A lower bound from overlapping impurity models for the dianion of picene in the Hubbard model

The neutral parent is C₂₂H₁₄, with the SMILES c1ccc2c(c1)ccc1c2ccc2c3ccccc3ccc21. Its 22 carbons, numbered in that order, have one π orbital each, and the 26 bonds are 1–2–3–4–5–6, 7–8–…–22, 1–6, 4–10, 5–7, 9–22, 13–22 and 14–19. The Hamiltonian is H = −t Σ hᵢⱼ + U Σ nᵢ↑nᵢ↓, where hᵢⱼ = Σσ (c†ᵢσ cⱼσ + h.c.) hops along a bond. Here t = 1 and U = 4, so energies are in units of t.

We bound E₀, the lowest energy of this finite lattice model with 24 π electrons, by writing H as small impurity models plus free electrons.

Bounds are rounded outwards (lower ones down, upper ones up). Gaps and their percentages come from the printed numbers.

The Hückel levels are ±2.535, ±2.296, ±1.936, ±1.561, ±1.534, ±1.366, ±1.202, ±1, ±0.859, ±0.680 and ±0.502, so 24 free electrons close a shell below a gap of 0.178. The best determinant found, which breaks spin symmetry with |n↑ − n↓| up to 0.76, gives −5.612 and a matrix-product state of bond dimension 320 gives E₀ ≤ −8.889. The difference, 3.277, serves as the correlation energy.

Let P be the spin-summed density matrix of free electrons at a temperature τ. For τ = 1, the best of seven tried for single atoms, the chemical potential is 0.29 and the occupations, each rounded from its full value, are 1.89, 1.86, 1.80, 1.73, 1.72, 1.68, 1.63, 1.57, 1.52, 1.45, 1.37, 0.89, 0.81, 0.72, 0.66, 0.57, 0.51, 0.45, 0.44, 0.32, 0.24 and 0.19. In P, atom i is tied to just one other orbital, its bath fᵢ ∝ Σ Pᵢⱼcⱼ over j ≠ i. Since 4n↑n↓ = 2(n − 1)² + 2(n − 1), we take from H, for each atom, the two-orbital piece 2(nᵢ − 1)² − vΣσ(c†ᵢσfᵢσ + h.c.) + a(nᵢ − 1) + b(Σσ f†ᵢσfᵢσ − 1), with fᵢ normalized. What remains has no interaction, and the lowest energies of all the parts add up to a lower bound, although the fᵢ overlap. A piece's lowest energy is taken over all electron numbers. Below, fᵢ is row i of 100P, rounded and without its smallest entries, for the first of the equivalent atoms; v, a and b are tuned; and the slack is the piece's mean in the symmetry-averaged trial state less its bound.

atoms | fᵢ ∝ | v | a | b | energy ≥ | slack
1, 17 | 40c₂ + 40c₆ − 5c₄ − 2c₃ − 2c₅ − 2c₇ | 0.57 | −0.93 | −0.34 | −0.5417 | 0.120
2, 16 | 40c₁ + 40c₃ − 5c₅ − 2c₄ − 2c₆ − 2c₁₀ | 0.6 | −0.93 | −0.36 | −0.5855 | 0.122
3, 15 | 40c₂ + 38c₄ − 5c₆ − 2c₁ − 2c₇ − 2c₉ − 2c₁₀ − 2c₁₁ | 0.59 | −1 | −0.35 | −0.5771 | 0.129
4, 14 | 38c₃ + 36c₅ + 36c₁₀ − 5c₁ − 4c₈ − 2c₂ − 2c₁₁ − 2c₁₂ − 2c₂₂ | 0.66 | −0.95 | −0.38 | −0.6808 | 0.154
5, 19 | 38c₆ + 38c₇ + 36c₄ − 5c₂ − 4c₉ − 2c₁ − 2c₈ − 2c₁₁ | 0.74 | −0.91 | −0.33 | −0.8132 | 0.155
6, 18 | 40c₁ + 38c₅ − 5c₃ − 2c₂ − 2c₇ − 2c₈ − 2c₁₀ | 0.59 | −0.99 | −0.36 | −0.5791 | 0.137
7, 20 | 41c₈ + 38c₅ − 4c₁₀ − 2c₁ − 2c₃ − 2c₆ − 2c₉ − 2c₂₂ | 0.56 | −1 | −0.33 | −0.5344 | 0.135
8, 21 | 41c₇ + 38c₉ − 4c₄ − 2c₅ − 2c₆ − 2c₁₁ − 2c₁₃ − 2c₂₁ − 2c₂₂ | 0.58 | −0.97 | −0.34 | −0.5597 | 0.132
9, 22 | 38c₈ + 36c₁₀ + 36c₂₂ − 4c₅ − 4c₁₂ − 2c₃ − 2c₇ − 2c₁₄ − 2c₂₀ − 2c₂₁ | 0.66 | −0.96 | −0.43 | −0.6829 | 0.154
10, 13 | 38c₁₁ + 36c₄ + 36c₉ − 4c₇ − 4c₁₃ − 2c₂ − 2c₃ − 2c₆ − 2c₁₂ − 2c₂₁ | 0.65 | −0.99 | −0.41 | −0.6656 | 0.151
11, 12 | 41c₁₂ + 38c₁₀ − 4c₂₂ − 2c₃ − 2c₄ − 2c₅ − 2c₈ − 2c₁₃ − 2c₁₄ | 0.56 | −0.98 | −0.33 | −0.5321 | 0.133

The 22 pieces add up to at least −13.5042. H's one-body matrix less theirs has eigenvalues e = 0.746, 0.896, 1.058, 1.068, 1.098, 1.100, 1.106, 1.130, 1.170, 1.171, 1.176, 1.178, 1.179, 1.182, 1.276, 1.335, 1.467, 1.621, 1.631, 1.903, 2.182 and 2.469, and the remainder is Σ e(n − 1) over those orbitals, plus (U/2)(24 − 22) = 4. With 24 electrons Σ e(n − 1) is at least −3.349, so E₀ ≥ 4 − 3.349 − 13.5042 = −12.8532. The 22 pieces' slacks add up to 3.044, which is 77% of the 3.9642 between this and the upper bound. The pieces take so much hopping that the gap at the Fermi level shrinks from 0.178 to almost nothing in the remainder.

With P unrounded, τ sets how far the baths reach. A piece can also be a bond with its baths (orthogonalized to it and each other), any one-body terms and tuned shares of U. Each bound is found and verified in about 0.3 s for atoms and 1.3 s for bonds, and gaps are shares of the correlation energy.

τ | neighbours' share of Σ Pᵢⱼ², i ≠ j | E₀ ≥ from 22 atoms | gap | E₀ ≥ from 26 bonds | gap
0.1 | 87% | −14.809 | 181% | −12.454 | 109%
0.2 | 89% | −14.266 | 164% | −12.113 | 98%
0.3 | 91% | −14.101 | 159% | −11.905 | 92%
0.5 | 95% | −13.433 | 139% | −11.367 | 76%
0.7 | 97% | −12.963 | 124% | −11.034 | 65%
1 | 99% | −12.789 | 119% | −10.850 | 60%
2 | 99.8% | −13.076 | 128% | −11.134 | 69%

Without baths, the bounds and gaps are −21.940 (398%) for atoms, −18.027 (279%) for bonds, −13.862 (152%) for triples and −12.013 (95%) for connected sets of four. At best, −10.850 ≤ E₀ ≤ −8.889. At other U, the best of those temperatures give:

U | best determinant | E₀ ≤ | τ | E₀ ≥ from atoms | gap | τ | E₀ ≥ from bonds | gap
0.5 | −26.655 | −26.737 | 0.2 | −27.124 | 472% | 0.1 | −26.949 | 259%
1 | −23.372 | −23.705 | 0.3 | −24.543 | 252% | 0.3 | −24.195 | 147%
2 | −16.840 | −18.137 | 0.7 | −20.110 | 152% | 0.7 | −19.223 | 84%
8 | 7.590 | 4.294 | 2 | −1.543 | 177% | 2 | 1.255 | 92%